Which occupied and virtual blocks of T1 and T2 matter: 10 electrons in 8 orbitals of the molecule C=NC#N with its C1–N2 bond stretched to 2.95 Å

The molecule C₂H₂N₂ (SMILES C=NC#N, with its heavy atoms numbered from the left), with its C1–N2 bond stretched from 1.26 to 2.95 Å. It lies in the xy plane. Bond lengths in Å: N2–C3 1.30. We keep 10 electrons in 8 localized RHF/6-31G orbitals, and freeze the other 18. Filled in the mean field: 1 = σ(N2–C3), 2 = sp(C1), 3 = sp(N4), 4 = sp(N2), 5 = pz(N2). Empty: 6 = pz(C1), 7 = p(N2), 8 = σ*(N2–C3).

H = Σ h_pq E_pq + ½ Σ (pq|rs)(E_pq E_rs − δ_qr E_ps), where E_pq = a_p†a_q + b_p†b_q, and a and b annihilate up and down electrons. Our bounds are for this finite model, defined by these rounded integrals, with h_pq = h_qp, (pq|rs) = (qp|rs) = (rs|pq) and all others zero. Repulsion integrals under 4 were replaced by their mean field. All energies are in millihartree.
h11 = −4816, h22 = −2530, h33 = −2891, h44 = −4400, h55 = −4124, h66 = −2114, h77 = −4136, h88 = −3564, h12 = −2, h13 = −30, h14 = −254, h17 = −14, h18 = −456, h24 = −27, h27 = −218, h28 = 23, h34 = −13, h37 = −11, h38 = −56, h47 = −45, h48 = −55, h56 = 35, h78 = −10
(11|11) = 799, (11|22) = 188, (11|33) = 246, (11|44) = 491, (11|55) = 568, (11|66) = 155, (11|77) = 571, (11|88) = 733, (22|22) = 631, (22|33) = 112, (22|44) = 233, (22|55) = 206, (22|66) = 529, (22|77) = 226, (22|88) = 193, (33|33) = 771, (33|44) = 171, (33|55) = 205, (33|66) = 99, (33|77) = 207, (33|88) = 249, (44|44) = 769, (44|55) = 606, (44|66) = 186, (44|77) = 640, (44|88) = 535, (55|55) = 617, (55|66) = 169, (55|77) = 579, (55|88) = 568, (66|66) = 608, (66|77) = 182, (66|88) = 158, (77|77) = 670, (77|88) = 585, (88|88) = 725
(14|14) = 15, (15|15) = 58, (17|17) = 36, (18|18) = 171, (26|26) = 63, (27|27) = 14, (38|38) = 4, (45|45) = 92, (47|47) = 105, (48|48) = 45, (57|57) = 29, (58|58) = 31, (78|78) = 38
(11|13) = 12, (11|14) = 12, (11|18) = 35, (11|27) = 42, (11|28) = −7, (11|38) = 17, (11|48) = 68, (11|56) = −9, (22|17) = 7, (22|18) = 19, (22|27) = −57, (22|28) = 12, (22|47) = 26, (22|48) = −13, (22|56) = 5, (33|13) = −5, (33|14) = −6, (33|18) = −38, (33|27) = 14, (33|37) = −7, (33|38) = −32, (33|47) = −4, (33|48) = 21, (44|13) = 10, (44|14) = 4, (44|18) = 135, (44|24) = −4, (44|27) = 47, (44|28) = −5, (44|37) = 5, (44|38) = 16, (44|48) = −64, (44|56) = −9, (44|78) = −5, (55|13) = 10, (55|14) = 28, (55|18) = 114, (55|27) = 42, (55|28) = −6, (55|37) = 4, (55|38) = 16, (55|48) = 11, (55|56) = −9, (66|17) = 5, (66|18) = 12, (66|27) = −51, (66|28) = 11, (66|47) = 18, (66|48) = −9, (66|56) = 5, (77|13) = 11, (77|14) = 29, (77|18) = 129, (77|27) = 49, (77|28) = −5, (77|37) = 5, (77|38) = 16, (77|47) = 6, (77|48) = 6, (77|56) = −8, (88|13) = 11, (88|14) = 6, (88|18) = 46, (88|24) = −4, (88|27) = 42, (88|28) = −7, (88|38) = 15, (88|48) = 47, (88|56) = −9
(12|47) = 4, (13|18) = 8, (14|18) = 30, (14|48) = 12, (15|45) = 41, (15|58) = 24, (17|24) = 4, (17|47) = 37, (17|78) = 31, (18|27) = 11, (18|38) = 8, (18|48) = −19, (24|47) = 13, (26|67) = −8, (45|58) = 22, (47|78) = 30

We want the energy E of the lowest singlet to within 0.2, using only some blocks of the three-index conditions. A block takes each factor from one class of the mean field's orbitals: occupied (o), {1,2,3,4,5}; virtual (v), {6,7,8}. The variational 2-RDM (two-electron reduced density matrix) lower bound, or bootstrap, is a semidefinite program. Its unknowns are the one- and two-body moments (expectation values), and it minimizes ⟨H⟩ under conditions that the true state meets. The moments that it finds, the minimizer, need not be those of any state. They can be taken real, and averaged over spin rotations and the changes of orbitals' signs that leave H unchanged. We start with the sum rules ⟨N⟩ = 10, ⟨E_pq N⟩ = 10⟨E_pq⟩ and ⟨S²⟩ = 0, and with ⟨O†O⟩ ≥ 0 for every O that removes two electrons (the P condition), adds two (Q) or moves one (G). At each step we try further conditions, shortlist them, and from that list keep the cheapest that meets the target, or else the cheapest that gains at least half as much as the best. A new block can be a matrix of its own, or share one with other blocks, which adds the entries between them. If it joins the last matrix that we kept, we count only the rise in cost.

For orbital 1, say, α1 = a1†a1, β1 = b1†b1, α1′ = 1 − α1, n1 = E11, m1 = 2 − n1, S1 is its spin, and z1 and d1 project on zero and double occupation. A configuration lists the number of electrons in each orbital. The upper bound comes from a trial state, here the lowest singlet eigenvector, at −22203.232. Its main configurations, with their weights rounded down, are 22222000 93.4%, 20222200 4.1%, 22202020 1.2%, 02222002 0.41%, 22220020 0.34%, 12212002 0.05%. Numbers are computed in floating point unless they are called proved. Proved bounds are rounded outwards. Unproved energies and gains can be off by 1 in their last digit, as we round them so that they add up. Working uses the printed numbers, an expectation value given without working uses the unrounded moments, and a 0 may be a small number rounded.

Step 1. P, Q and G give −22208.126, which leaves a gap of 4.894. We show a few of the moments, rounded, in units of 10⁻⁴. We mostly pick ones that differ a lot from the trial state's, or that a test below depends on.
moment | meaning | trial state | minimizer
m1n8 | holes in σ(N2–C3) times electrons in σ*(N2–C3) | 192 | 276
m2n6 | holes in sp(C1) times electrons in pz(C1) | 1715 | 2383
n6n7 | electrons in pz(C1) times electrons in p(N2) | 31 | 1213
S2·S7 | spin correlation of sp(C1) and p(N2) | −3 | −452
S5·S6 | spin correlation of pz(N2) and pz(C1) | 0 | −400
E72 | an electron from sp(C1) to p(N2) | −178 | 501
E41² | a pair from σ(N2–C3) to sp(N2) | 59 | 99
Against the trial state, the minimizer changes the terms of H that move no electrons by +12.97. Among the others, it saves most on moving an electron from sp(C1) to p(N2) (−7.47), then a pair from σ(N2–C3) to σ*(N2–C3) (−3.12).
With K = n6 + n7 + n8 electrons excited, ⟨K(K − 1)⟩/⟨K⟩ would be 1 for double excitations alone. It is 1.06 in the trial state and 1.67 in the minimizer, whose excitations come in larger bunches.

To find the numbered tests, we scan thousands of simple three-index inequalities at the minimizer, and pick a few that it breaks, favouring short ones with a large estimated gain.

Erdahl's T1 condition is ⟨O†O + OO†⟩ ≥ 0 for any sum O of products of three annihilators. The three-body terms cancel.
(1) This tests the amplitude for moving a pair from σ(N2–C3) to sp(N2) with the T1 operators u = a1b1a8 and v = a4b4a8, writing (u,v) for ⟨u†v + vu†⟩.
(u,u) = ⟨α1β1α8 + α1′β1′α8′⟩ = ⟨α8 + α1′β1′ − α1′α8 − β1′α8⟩ = 72 + 67 − 69 − 69 = 1
(v,v) = ⟨α4β4α8 + α4′β4′α8′⟩ = ⟨α8 + α4′β4′ − α4′α8 − β4′α8⟩ = 72 + 132 − 27 − 25 = 152
(u,v) = ⟨a4†b4†b1a1⟩ = 50
For O = 5u − v, (O,O) = 25(1) + 152 − 10(50) = −323, which is impossible. The trial state gives 92.

T2 is like T1, but for products of a creator followed by two annihilators.
(2) This tests the amplitude for moving an electron from sp(C1) to p(N2) with the T2 operators u = b7†a2a6, v = b7†a6a7 and w = b7†a5a7.
(u,u) = ⟨α2α6β7′ + α2′α6′β7⟩ = ⟨α6 − α2′α6 + α2′β7 − α6β7⟩ = 773 − 541 + 162 − 368 = 26
(v,v) = ⟨α6α7β7′ + α6′α7′β7⟩ = ⟨β7 + α6α7 − α6β7 − α7β7⟩ = 567 + 239 − 368 − 227 = 211
(w,w) = ⟨α5α7β7′ + α5′α7′β7⟩ = ⟨α7 − α5′α7 + α5′β7 − α7β7⟩ = 567 − 187 + 277 − 227 = 430
(u,v) = ⟨−a7†a2α6 + a7†a2β7⟩ = −42 + (−106) = −148
(u,w) = ⟨a5†a7†a6a2⟩ = 189
(v,w) = ⟨a6†a5α7 − a6†a5β7⟩ = 2 − 37 = −35
For O = 4u + 2v − w, (O,O) = 16(26) + 4(211) + 430 + 16(−148) − 8(189) − 4(−35) = −2050, which is impossible. The trial state gives 49.

A condition's cost is its number of Lagrange multipliers: one for an equation or inequality, and r(r + 1)/2 for each spin block with r rows, which makes 6304 for P, Q and G. Its least eigenvalue is that of its matrix at the current minimizer, in the moments' units, with a row for each distinct product of operators. Its gain is the rise in the bound when we add it and solve again.
condition | cost | least eigenvalue | gain
T1 on ooo | 875 | 8777 | 0.000
T1 on oov | 3315 | −66 | 0.904
T1 on ovv | 1155 | −86 | 0.523
T1 on vvv | 37 | 8846 | 0.000
T2 on o†oo | 9150 | −29 | 0.372
T2 on o†ov | 14175 | −70 | 0.877
T2 on o†vv | 1155 | 8767 | 0.000
T2 on v†oo | 3315 | 8740 | 0.000
T2 on v†ov | 5130 | −84 | 0.569
T2 on v†vv | 423 | −9.5 | 0.040
We keep T1 on ovv, and the gap falls to 4.371.

Step 2.
moment | meaning | trial state | minimizer
d8 | σ*(N2–C3) doubly occupied | 57 | 74
m5n8 | holes in pz(N2) times electrons in σ*(N2–C3) | 11 | 164
S2·S7 | spin correlation of sp(C1) and p(N2) | −3 | −430
S5·S6 | spin correlation of pz(N2) and pz(C1) | 0 | −323
E72 | an electron from sp(C1) to p(N2) | −178 | 386
⟨K(K − 1)⟩/⟨K⟩ is 1.67, against 1.06 in the trial state.

(3) This tests the spins and occupations of σ(N2–C3), pz(N2) and σ*(N2–C3) with the T1 operators u = a1b5a8 and v = b1a5a8.
(u,u) = ⟨α1β5α8 + α1′β5′α8′⟩ = ⟨α8 + α1′β5′ − α1′α8 − β5′α8⟩ = 75 + 23 − 69 − 40 = −11, which is already impossible
(v,v) = ⟨β1α5α8 + β1′α5′α8′⟩ = ⟨α8 + β1′α5′ − β1′α8 − α5′α8⟩ = 75 + 23 − 68 − 42 = −12, which is already impossible
(u,v) = ⟨−a1†b5†b1a5⟩ = 16
For O = u − v, (O,O) = −11 + (−12) − 2(16) = −55, which is impossible. The trial state gives 14.1.

(4) This tests the amplitude for moving an electron from sp(N2) to σ*(N2–C3) with the T2 operators u = b8†b7a8, v = b8†a4b7 and w = b8†b4a7.
(u,u) = ⟨β7α8β8′ + β7′α8′β8⟩ = ⟨β8 + β7α8 − β7β8 − α8β8⟩ = 75 + 54 − 58 − 74 = −3, which is already impossible
(v,v) = ⟨α4β7β8′ + α4′β7′β8⟩ = ⟨β7 − α4′β7 + α4′β8 − β7β8⟩ = 545 − 168 + 26 − 58 = 345
(w,w) = ⟨β4α7β8′ + β4′α7′β8⟩ = ⟨α7 − β4′α7 + β4′β8 − α7β8⟩ = 545 − 168 + 27 − 54 = 350
(u,v) = ⟨−a8†a4β7 + a8†a4β8⟩ = −(−62) + (−1) = 61
(u,w) = ⟨a8†b7†b4a7⟩ = −58
(v,w) = ⟨−a4†b7†b4a7⟩ = 2
For O = 9u − v + w, (O,O) = 81(−3) + 345 + 350 − 18(61) + 18(−58) − 2(2) = −1694, which is impossible. The trial state gives 157.

From here on we list a block on its own only if its least eigenvalue is negative, and among the six lowest for single blocks. We try only a few shared matrices: up to five that add a block to the last matrix that we kept and, from step 3, up to two that pair new blocks of the other type, T1 or T2. Where there are more to choose from, we compare their least eigenvalues, and favour low ones. We solve with 12 conditions, and list 8.
condition | cost | least eigenvalue | gain
T1 on oov | 3315 | −50 | 0.607
T2 on o†oo | 9150 | −31 | 0.344
T2 on o†ov | 14175 | −39 | 0.589
T2 on v†ov | 5130 | −37 | 0.347
T2 on v†vv | 423 | −9.3 | 0.047
T1 on ovv and ooo in one matrix | 2825 | −143 | 0.884
T1 on ovv and oov in one matrix | 7140 | −82 | 1.705
T1 on ovv and vvv in one matrix | 412 | −1.3 | 0.009
We keep T1 on ovv and ooo in one matrix, and the gap falls to 3.487.

Step 3.
moment | meaning | trial state | minimizer
m5n8 | holes in pz(N2) times electrons in σ*(N2–C3) | 11 | 137
n6n7 | electrons in pz(C1) times electrons in p(N2) | 31 | 795
S2·S7 | spin correlation of sp(C1) and p(N2) | −3 | −305
S5·S6 | spin correlation of pz(N2) and pz(C1) | 0 | −286
E72 | an electron from sp(C1) to p(N2) | −178 | 277
⟨K(K − 1)⟩/⟨K⟩ is 1.54, against 1.06 in the trial state.

(5) This tests the spins and occupations of σ(N2–C3), pz(N2) and σ*(N2–C3) with the T1 operators u = a1b5a8, v = b1a5a8 and w = b2a5a8.
(u,u) = ⟨α1β5α8 + α1′β5′α8′⟩ = ⟨α8 + α1′β5′ − α1′α8 − β5′α8⟩ = 69 + 16 − 64 − 35 = −14, which is already impossible
(v,v) = ⟨β1α5α8 + β1′α5′α8′⟩ = ⟨α8 + β1′α5′ − β1′α8 − α5′α8⟩ = 69 + 16 − 63 − 34 = −12, which is already impossible
(w,w) = ⟨β2α5α8 + β2′α5′α8′⟩ = ⟨α8 + β2′α5′ − β2′α8 − α5′α8⟩ = 69 + 173 − 34 − 34 = 174
(u,v) = ⟨−a1†b5†b1a5⟩ = 13
(u,w) = ⟨−a5†b2†b5a1⟩ = 0
(v,w) = ⟨−b2†b1α5′ + b2†b1α8⟩ = −(−18) + (−2) = 16
For O = 9u − 9v + w, (O,O) = 81(−14) + 81(−12) + 174 − 162(13) + 18(0) − 18(16) = −4326, which is impossible. The trial state gives 1201.

(6) This tests the amplitude for moving an electron from sp(C1) to p(N2) with the T2 operators u = b7†a2a6 and v = b7†a6a7.
(u,u) = ⟨α2α6β7′ + α2′α6′β7⟩ = ⟨α6 − α2′α6 + α2′β7 − α6β7⟩ = 680 − 515 + 113 − 248 = 30
(v,v) = ⟨α6α7β7′ + α6′α7′β7⟩ = ⟨β7 + α6α7 − α6β7 − α7β7⟩ = 458 + 150 − 248 − 221 = 139
(u,v) = ⟨−a7†a2α6 + a7†a2β7⟩ = −16 + (−112) = −128
For O = 2u + v, (O,O) = 4(30) + 139 + 4(−128) = −253, which is impossible. The trial state gives 10.6.

We solve with 12 conditions, and list 9.
condition | cost | least eigenvalue | gain
T1 on oov | 3315 | −30 | 0.389
T2 on o†oo | 9150 | −24 | 0.221
T2 on o†ov | 14175 | −24 | 0.538
T2 on v†ov | 5130 | −19 | 0.206
T2 on v†vv | 423 | −10 | 0.048
T1 on ovv, ooo and oov in one matrix | 10440 | −74 | 1.487
T1 on ovv, ooo and vvv in one matrix | 742 | −1.6 | 0.018
T2 on o†ov and v†ov in one matrix | 36180 | −80 | 2.282
T2 on v†ov and v†vv in one matrix | 8388 | −68 | 1.142
We keep T2 on v†ov and v†vv in one matrix, and the gap falls to 2.345.

Step 4.
moment | meaning | trial state | minimizer
z1 | σ(N2–C3) empty | 47 | 57
m2n7 | holes in sp(C1) times electrons in p(N2) | 37 | 407
n6n7 | electrons in pz(C1) times electrons in p(N2) | 31 | 379
E41 | an electron from σ(N2–C3) to sp(N2) | 13 | 42
E81² | a pair from σ(N2–C3) to σ*(N2–C3) | −1333 | −1457
Against the trial state, the minimizer changes the terms of H that move no electrons by +5.62. Among the others, it saves most on moving a pair from σ(N2–C3) to σ*(N2–C3) (−2.12), then an electron from sp(C1) to p(N2) (−1.89), then two electrons from σ(N2–C3) and sp(N2) to p(N2) (−1.76).
⟨K(K − 1)⟩/⟨K⟩ is 1.52, against 1.06 in the trial state.

(7) This tests the amplitude for moving an electron from σ(N2–C3) to sp(N2) with the T2 operators u = b1†a1a4 and v = b4†a1a4.
(u,u) = ⟨α1β1′α4 + α1′β1α4′⟩ = ⟨β1′ − α1′β1′ + α1′α4′ − β1′α4′⟩ = 63 − 57 + 12 − 14 = 4
(v,v) = ⟨α1α4β4′ + α1′α4′β4⟩ = ⟨β4′ + α1′α4′ − α1′β4′ − α4′β4′⟩ = 170 + 12 − 14 − 125 = 43
(u,v) = ⟨−b4†b1 + b4†b1α1′ + b4†b1α4′⟩ = −21 + 6 + (−17) = −32
For O = 2u + v, (O,O) = 4(4) + 43 + 4(−32) = −69, which is impossible. The trial state gives 3.3.

We solve with 11 conditions, and list 8.
condition | cost | least eigenvalue | gain
T1 on oov | 3315 | −20 | 0.168
T2 on o†oo | 9150 | −20 | 0.434
T2 on o†ov | 14175 | −21 | 0.639
T2 on v†ov, v†vv and o†oo in one matrix | 26475 | −24 | 0.811
T2 on v†ov, v†vv and o†ov in one matrix | 35775 | −31 | 1.310
T2 on v†ov, v†vv and o†vv in one matrix | 7230 | −6.5 | 0.169
T2 on v†ov, v†vv and v†oo in one matrix | 13710 | −7.3 | 0.104
T1 on oov and vvv in one matrix | 3982 | −20 | 0.295
The last addition has raised the gain of T2 on o†oo from 0.221 to 0.434. We keep T2 on v†ov, v†vv and o†oo in one matrix, and the gap falls to 1.534.

Step 5.
moment | meaning | trial state | minimizer
m2n6 | holes in sp(C1) times electrons in pz(C1) | 1715 | 1819
m2n7 | holes in sp(C1) times electrons in p(N2) | 37 | 332
n6n7 | electrons in pz(C1) times electrons in p(N2) | 31 | 320
E72 | an electron from sp(C1) to p(N2) | −178 | −45
E71E74 | electrons from σ(N2–C3) to p(N2) and from sp(N2) to p(N2) | −134 | −264
⟨K(K − 1)⟩/⟨K⟩ is 1.62, against 1.06 in the trial state.

(8) This tests the amplitude for moving an electron from sp(C1) to p(N2) with the T1 operators u = a2b2a6, v = a2a6b7 and w = a2b6a7.
(u,u) = ⟨α2β2α6 + α2′β2′α6′⟩ = ⟨α6 + α2′β2′ − α2′α6 − β2′α6⟩ = 471 + 442 − 450 − 459 = 4
(v,v) = ⟨α2α6β7 + α2′α6′β7′⟩ = ⟨α2′ − α2′α6 − α2′β7 + α6β7⟩ = 478 − 450 − 72 + 88 = 44
(w,w) = ⟨α2β6α7 + α2′β6′α7′⟩ = ⟨α2′ − α2′β6 − α2′α7 + β6α7⟩ = 478 − 459 − 94 + 88 = 13
(u,v) = ⟨b7†b2α2′ − b7†b2α6⟩ = −21 − 7 = −28
(u,w) = ⟨a7†b6†b2a6⟩ = 4
(v,w) = ⟨−a6†b7†b6a7⟩ = −17
For O = 4u + 2v + w, (O,O) = 16(4) + 4(44) + 13 + 16(−28) + 8(4) + 4(−17) = −231, which is impossible. The trial state gives 26.4.

We solve with 9 conditions, and list 6.
condition | cost | least eigenvalue | gain
T1 on oov | 3315 | −4.0 | 0.014
T2 on o†ov | 14175 | −2.1 | 0.022
T2 on v†ov, v†vv, o†oo and o†ov in one matrix | 58275 | −28 | 0.749
T2 on v†ov, v†vv, o†oo and o†vv in one matrix | 13605 | −40 | 0.757
T2 on v†ov, v†vv, o†oo and v†oo in one matrix | 24585 | −6.4 | 0.132
T1 on oov and vvv in one matrix | 3982 | −8.5 | 0.243
The last addition has cut the gain of T1 on oov from 0.168 to 0.014. We keep T2 on v†ov, v†vv, o†oo and o†vv in one matrix, and the gap falls to 0.777.

Step 6.
moment | meaning | trial state | minimizer
m2n6 | holes in sp(C1) times electrons in pz(C1) | 1715 | 1808
m2n7 | holes in sp(C1) times electrons in p(N2) | 37 | 199
n6n7 | electrons in pz(C1) times electrons in p(N2) | 31 | 185
E72 | an electron from sp(C1) to p(N2) | −178 | −118
E72m2 | an electron from sp(C1) to p(N2), times holes in sp(C1) | 4 | −33
⟨K(K − 1)⟩/⟨K⟩ is 1.23, against 1.06 in the trial state.

(9) This tests the amplitude for moving an electron from sp(C1) to p(N2) with the T1 operators u = a2b2a6, v = b2a6a7 and w = a4b4a6.
(u,u) = ⟨α2β2α6 + α2′β2′α6′⟩ = ⟨α6 + α2′β2′ − α2′α6 − β2′α6⟩ = 471 + 438 − 446 − 458 = 5
(v,v) = ⟨β2α6α7 + β2′α6′α7′⟩ = ⟨β2′ − β2′α6 − β2′α7 + α6α7⟩ = 473 − 458 − 38 + 36 = 13
(w,w) = ⟨α4β4α6 + α4′β4′α6′⟩ = ⟨α6 + α4′β4′ − α4′α6 − β4′α6⟩ = 471 + 139 − 19 − 15 = 576
(u,v) = ⟨−a7†a2β2′ + a7†a2α6⟩ = −(−17) + 2 = 19
(u,w) = ⟨a4†b4†b2a2⟩ = 20
(v,w) = ⟨a7†b2†b4a4⟩ = −21
For O = 14u − 11v − w, (O,O) = 196(5) + 121(13) + 576 − 308(19) − 28(20) + 22(−21) = −3745, which is impossible. The trial state gives 426.

We solve with 7 conditions, and list 4.
condition | cost | least eigenvalue | gain
T1 on oov | 3315 | −1.0 | 0.006
T2 on v†ov, v†vv, o†oo, o†vv and o†ov in one matrix | 66150 | −17 | 0.627
T2 on v†ov, v†vv, o†oo, o†vv and v†oo in one matrix | 28410 | −1.4 | 0.062
T1 on oov and vvv in one matrix | 3982 | −1.0 | 0.006
We keep T2 on v†ov, v†vv, o†oo, o†vv and o†ov in one matrix, and the gap falls to 0.150.

T2′ extends T2 by letting each of its two squares add its own single annihilators, on any of the same orbitals, to O.
These six additions cost 118598, and meet the target. Leaving out each matrix in turn would lose 0.011 and 3.337. So T1 on ovv and ooo in one matrix, the costliest that the target can spare, could now be dropped, which would save 3980 and leave a gap of 0.161. For comparison, P, Q and G would leave 1.778 with all of T1 at a cost of 15792, or 0.069 with all of T2′ at a cost of 164856.

For the conditions that we kept, the Lagrange multipliers write H as a constant plus terms with nonnegative expectation values (a sum-of-squares certificate, too long to print). Rounding them and the trial state, checking in exact arithmetic and rounding the result outwards proves −22203.383 ≤ E ≤ −22203.232.
Evaluating the certificate in the trial state shows where the remaining gap is, rounded so as to add up: 0.024 in P, 0.008 in Q, 0.014 in G, 0.002 in T1 on ovv and ooo in one matrix and 0.102 in T2 on v†ov, v†vv, o†oo, o†vv and o†ov in one matrix.